Order of two Bloch levels at Z in a tetragonal lattice with space group P4₂/mnm

A particle in the infinite continuum has H = −∇² + V, with

V = 0.5 C₁ + 0.5 C₂ − 0.4 C₃
C₁ = cos x cos y
C₂ = sin x sin y cos z
C₃ = sin 2x sin y + sin x sin 2y

The coordinates are the phases bᵢ·r of the cell's reciprocal basis, so ∇² = ∂x² + ∂y² + 1.5∂z², with energies in units of ħ²b₁²/2m. Reciprocal vectors G = (h, j, l) have integer entries, and |G|² = h² + j² + 1.5l².

At Bloch vector k = (0, 0, 1/2), sector A is even under (x, y, z) → (y, x, z), and odd under (x, y, −z) and (−y, −x, z). Sector B is even under (y, x, z), and odd under (−y, −x, z) and (−y, −x, −z). Bound their lowest levels, E_A and E_B, and Δ = E_B − E_A.

Bounds are rounded outwards (lower ones down, upper ones up), and each term in a sum's upper bound is rounded up. Percentages, and bounds on Δ for this V, come from the printed numbers.

Term by term V ≥ −(0.5×1 + 0.5×1 + 0.4×2) = −1.8, and subdividing the cell proves V ≥ v = −0.878.

Sector A has symmetrized waves of kinetic energy 1.375, 2.375, 4.375, …, of which eleven are needed.

function | kinetic energy t | mean square
f₁ = sin x sin(z/2) + sin y sin(z/2) | 1.375 | 1/2
f₂ = sin(x + y) sin(z/2) | 2.375 | 1/4
f₃ = sin 2x sin(z/2) + sin 2y sin(z/2) | 4.375 | 1/2
f₄ = sin x sin(3z/2) + sin y sin(3z/2) | 4.375 | 1/2
f₅ = sin(2x + y) sin(z/2) + sin(x + 2y) sin(z/2) | 5.375 | 1/2
f₆ = sin(2x − y) sin(z/2) − sin(x − 2y) sin(z/2) | 5.375 | 1/2
f₇ = sin(2x + 2y) sin(z/2) | 8.375 | 1/4
f₈ = sin(2x + y) sin(3z/2) + sin(x + 2y) sin(3z/2) | 8.375 | 1/2
f₉ = sin(2x − y) sin(3z/2) − sin(x − 2y) sin(3z/2) | 8.375 | 1/2
f₁₀ = sin(3x + y) sin(z/2) + sin(x + 3y) sin(z/2) | 10.375 | 1/2
f₁₁ = sin(3x − y) sin(z/2) − sin(x − 3y) sin(z/2) | 10.375 | 1/2

C₁f₁ = (1/4) f₅ + (1/4) f₆
C₂f₁ = −(1/4) f₁ + (1/4) f₄ + (1/8) f₅ − (1/8) f₆ − (1/8) f₈ + (1/8) f₉
C₃f₁ = (1/2) f₂ + (1/2) f₃ − (1/2) f₇ − (1/4) f₁₀ + (1/4) f₁₁
Vf₁ = −0.125 f₁ − 0.2 f₂ − 0.2 f₃ + 0.125 f₄ + 0.1875 f₅ + 0.0625 f₆ + 0.2 f₇ − 0.0625 f₈ + 0.0625 f₉ + 0.1 f₁₀ − 0.1 f₁₁

So f₁ has energy θ = 1.375 − 0.125 = 1.25, and squared couplings (after normalization) w₂ = 0.2²/2 = 0.02, w₃ = 0.2² = 0.04, w₄ = 0.125² = 0.015625, w₅ = 0.1875² = 9/256, w₆ = 0.0625² = 1/256, w₇ = 0.2²/2 = 0.02, w₈ = 0.0625² = 1/256, w₉ = 0.0625² = 1/256, w₁₀ = 0.1² = 0.01 and w₁₁ = 0.1² = 0.01. Orthogonal to f₁, H ≥ t + v ≥ 2.375 − 0.878 = 1.497. By the Schur complement, any E below 1.497 with Σ w/(t + v − E) ≤ θ − E is a lower bound. At E = 1.15 the sum is 0.02/0.347 + 0.055625/2.347 + 0.0390625/3.347 + 0.0278125/6.347 + 0.02/8.347 ≤ 0.0577 + 0.0238 + 0.0117 + 0.0044 + 0.0024 = 0.1000, and θ − E = 0.1, so E_A ≥ 1.15. Temple's inequality, with variance Σw = 0.1625 and the second level at least 1.497, gives 1.25 − 0.1625/0.247 ≥ 0.592. V averages 0 in f₂, so f₁ + u f₂ has energy (1.25 − 0.2 u + 1.1875 u²)/(1 + 0.5 u²), and u = 0.18 gives E_A ≤ 1.233.

Sector B starts at t = 1.375, 2.375, 4.375, …, of which eleven are needed.

function | t | mean square
g₁ = sin x cos(z/2) + sin y cos(z/2) | 1.375 | 1/2
g₂ = sin(x + y) cos(z/2) | 2.375 | 1/4
g₃ = sin 2x cos(z/2) + sin 2y cos(z/2) | 4.375 | 1/2
g₄ = sin x cos(3z/2) + sin y cos(3z/2) | 4.375 | 1/2
g₅ = sin(2x + y) cos(z/2) + sin(x + 2y) cos(z/2) | 5.375 | 1/2
g₆ = sin(2x − y) cos(z/2) − sin(x − 2y) cos(z/2) | 5.375 | 1/2
g₇ = sin(2x + 2y) cos(z/2) | 8.375 | 1/4
g₈ = sin(2x + y) cos(3z/2) + sin(x + 2y) cos(3z/2) | 8.375 | 1/2
g₉ = sin(2x − y) cos(3z/2) − sin(x − 2y) cos(3z/2) | 8.375 | 1/2
g₁₀ = sin(3x + y) cos(z/2) + sin(x + 3y) cos(z/2) | 10.375 | 1/2
g₁₁ = sin(3x − y) cos(z/2) − sin(x − 3y) cos(z/2) | 10.375 | 1/2

C₁g₁ = (1/4) g₅ + (1/4) g₆
C₂g₁ = (1/4) g₁ + (1/4) g₄ − (1/8) g₅ + (1/8) g₆ − (1/8) g₈ + (1/8) g₉
C₃g₁ = (1/2) g₂ + (1/2) g₃ − (1/2) g₇ − (1/4) g₁₀ + (1/4) g₁₁
Vg₁ = 0.125 g₁ − 0.2 g₂ − 0.2 g₃ + 0.125 g₄ + 0.0625 g₅ + 0.1875 g₆ + 0.2 g₇ − 0.0625 g₈ + 0.0625 g₉ + 0.1 g₁₀ − 0.1 g₁₁

Here θ = 1.375 + 0.125 = 1.5, and w₂ = 0.2²/2 = 0.02, w₃ = 0.2² = 0.04, w₄ = 0.125² = 0.015625, w₅ = 0.0625² = 1/256, w₆ = 0.1875² = 9/256, w₇ = 0.2²/2 = 0.02, w₈ = 0.0625² = 1/256, w₉ = 0.0625² = 1/256, w₁₀ = 0.1² = 0.01 and w₁₁ = 0.1² = 0.01. E must stay below 2.375 − 0.878 = 1.497. At E = 1.33 the sum is 0.02/0.167 + 0.055625/2.167 + 0.0390625/3.167 + 0.0278125/6.167 + 0.02/8.167 ≤ 0.120 + 0.026 + 0.013 + 0.005 + 0.003 = 0.167, and θ − E = 0.17, so E_B ≥ 1.33. Temple fails, as 1.497 ≤ θ. V averages 0 in g₂, so g₁ + u g₂ has energy (1.5 − 0.2 u + 1.1875 u²)/(1 + 0.5 u²), and u = 0.22 gives E_B ≤ 1.48.

So far 0.097 ≤ Δ ≤ 0.33, which already puts A lower. Now let P project on a sector's n functions of least kinetic energy, listed above or not. Ritz's upper bound ignores the rest. Schur's lower bound keeps the couplings to them, but lowers V to −0.878 among them. Aronszajn's lowers W = V + 0.878 ≥ 0 to WP(PWP)⁻¹PW, and also bounds the second level, which Temple's inequality needs.

sector | n | Ritz (upper) | Schur | Aronszajn | Temple | (upper − best lower)/splitting | time
A | 1 | 1.250 | 1.150 | 1.160 | 0.742 | 36% | 5 ms
A | 4 | 1.217 | 1.197 | 1.198 | 1.136 | 7.6% | 5 ms
A | 11 | 1.2034 | 1.2007 | 1.2008 | 1.1846 | 1.0% | 6 ms
A | 25 | 1.201025 | 1.201002 | 1.201002 | 1.200713 | 0.0092% | 9 ms
A | 59 | 1.20100380 | 1.20100367 | 1.20100367 | 1.20100095 | 5.2×10⁻⁵% | 19 ms
B | 1 | 1.50 | 1.33 | 1.34 | 0.17 | 64% | 5 ms
B | 4 | 1.464 | 1.446 | 1.447 | 1.374 | 6.8% | 5 ms
B | 11 | 1.4521 | 1.4499 | 1.4499 | 1.4323 | 0.88% | 6 ms
B | 25 | 1.450155 | 1.450141 | 1.450141 | 1.449915 | 0.0056% | 8 ms
B | 59 | 1.45014189 | 1.45014179 | 1.45014179 | 1.45013904 | 4.0×10⁻⁵% | 14 ms

Hence 0.24913799 ≤ Δ ≤ 0.24913822, and A is lower. Among all the levels at this k (uncertified), E_A is shared by bands 5 and 6 and E_B is shared by bands 7 and 8.

First-order perturbation theory gives Δ = 0.25. Second order gives 1.25 − 0.02/1 − 0.055625/3 − 0.0390625/4 − 0.0278125/7 − 0.02/9 ≈ 1.1955 for A, which is provably too low, by about 2.2% of |Δ|. For B it gives 1.5 − 0.02/1 − 0.055625/3 − 0.0390625/4 − 0.0278125/7 − 0.02/9 ≈ 1.4455, which is provably too low, by about 1.9% of |Δ|.

By Hellmann–Feynman, ⟨C⟩ is a level's slope in that term's amplitude. The means in the converged states are uncertified, and the last column is proved.

term | mean in f₁ | in state A | in g₁ | in state B | Δ without the term
C₁ | 0 | −0.02 | 0 | −0.02 | [0.249, 0.250]
C₂ | −1/4 | −0.28 | 1/4 | 0.22 | [−0.000001, 0.000001]
C₃ | 0 | 0.17 | 0 | 0.16 | [0.249, 0.250]